Glauber dynamics of the Ising antiferromagnet in a field on the triangular lattice with a site on every edge

Every site of the triangular lattice with a site on every edge (each corner site has 6 neighbours; each edge site has 2 neighbours) has a spin + or −. A configuration's weight has a factor 1/2 per bond with equal spins and 3 per +. At rate 1 each site is redrawn given the rest. Bound the generator's least nonzero decay rate Δ, for all large periodic systems whose sides are multiples of 6 cells.

All bounds and ranges are rounded outwards (lower limits down, upper ones up). The percentage width comes from the printed bounds.

Dobrushin's bound. A one-site difference between two coupled copies heals at rate 1. It spreads to a neighbour no faster than its influence, the total variation by which it changes that neighbour's law. So Δ ≥ 1 − Σ influence. Throughout, outside neighbours are treated as independent, even if shared or adjacent, which only adds cases. A site's law, as one neighbour (the partner) changes, with one row for each value of its odds:
other neighbours | odds +:− without the partner | P(+) if the partner is +, − | influence
corner site:
+++++ | 3:32 | 3/67, 3/19 | 144/1273
++++− | 3:8 | 3/19, 3/7 | 36/133
+++−− | 3:2 | 3/7, 3/4 | 9/28
++−−− | 6:1 | 3/4, 12/13 | 9/52
+−−−− | 24:1 | 12/13, 48/49 | 36/637
−−−−− | 96:1 | 48/49, 192/193 | 144/9457
edge site:
+ | 3:2 | 3/7, 3/4 | 9/28
− | 6:1 | 3/4, 12/13 | 9/52
Here weighting corner and edge sites 7:4 multiplies each term by the neighbour's weight over the site's, and 1 − max((24/7)·9/28, (7/2)·9/28) is −1/8, so it fails.

Pairs. Minus the generator is a sum H of projectors hₓ = 1 − (conditional average over site x), which commute unless adjacent, so H² ≥ H + Σ{h,h′} over bonds. Also {h,h′} ≥ −c(th + h′/t) for any t > 0, with c the two sites' maximal correlation given the rest. The largest distinct values:
their odds without each other | joint weights | c²
3:2, 3:2 | [[9,12], [12,4]] | 108²/(21·16·21·16) = 81/784
So the largest c equals the largest influence, and this gains nothing on Dobrushin.

The coefficient of h may depend on the other sites, which h leaves alone. An exact check shows {h,h′} + ah + a′h′ ≥ 0 with these a, listed by the site's odds without its partner, for partner +, −:
corner site: 3:32 → 0.155, −0.021; 3:8 → 0.19, 0.094; 3:2 → 0.185, 0.202; 6:1 → 0.107, 0.218; 24:1 → 0.028, 0.185; 96:1 → 0, 0.154
edge site: 3:2 → 0.463, 0.688; 6:1 → 0.237, 0.463
Over its bonds, a site's a add up, for example, to 6·0.155 = 0.93 amid ++++++ (corner); −0.021 + 5·0.19 = 0.929 amid +++++− (corner); 2·0.094 + 4·0.185 = 0.928 amid ++++−− (corner); 3·0.202 + 3·0.107 = 0.927 amid +++−−− (corner); 4·0.218 + 2·0.028 = 0.928 amid ++−−−− (corner); 2·0.463 = 0.926 amid ++ (edge); 0.688 + 0.237 = 0.925 amid +− (edge); 2·0.463 = 0.926 amid −− (edge). The largest possible sum is 0.93, so Δ ≥ 0.07.

Clusters. A semidefinite program shares the products in H² among the bonds and the connected sets of k sites, so that each set's Σb{h,h′} + Σah is ≥ 0 for every boundary. Then Δ ≥ 1 − Σa, summed over the sets that contain a site.
k | shapes | boundary cases | Δ ≥ (each a constant) | Δ ≥ (each a depends on the neighbours) | unknowns in the latter | seconds
2 | 1 | 12 | fails (≈ −0.11) | 0.0759 | 16 | 0.03
3 | 2 | 48 | 0.0136 | 0.130 | 54 | 0.1
4 | 2 | 88 | 0.0544 | 0.147 | 84 | 1
5 | 4 | 259 | 0.0762 | 0.160 | 158 | 21
Without the positive products of non-neighbours, k = 5 gives 0.102.

Upper bound. Δ ≤ ⟨H²⟩/⟨H⟩ for any test function. Take Σεₓuₓ, with u = 1, −1 on +, − and ε alternating in sign, of size 2:1 on corner and edge sites. With dₓ = hₓuₓ, the ratio is 1 + 2Σ_bonds Re(ε*ε′)⟨dd′⟩/Σ_sites |ε|²⟨d²⟩. Each average lies between its extremes over all boundary conditions of a surrounding patch:
patch | ⟨d²⟩ corner | ⟨d²⟩ edge | ⟨dd′⟩ | Δ ≤
8 sites (0.03 s) | 0.382 to 0.588 | 0.374 to 0.877 | 0.07 to 0.188 | 0.663
10 sites (0.04 s) | 0.39 to 0.588 | 0.386 to 0.857 | 0.072 to 0.183 | 0.649
14 sites (0.07 s) | 0.405 to 0.587 | 0.417 to 0.706 | 0.078 to 0.147 | 0.581
20 sites (2 s) | 0.418 to 0.581 | 0.427 to 0.702 | 0.083 to 0.145 | 0.551
Per cell, the last is 1 + (−24·0.083)/(4·0.581 + 3·0.702). So 0.160 ≤ Δ ≤ 0.551, a width of 71% of the upper bound.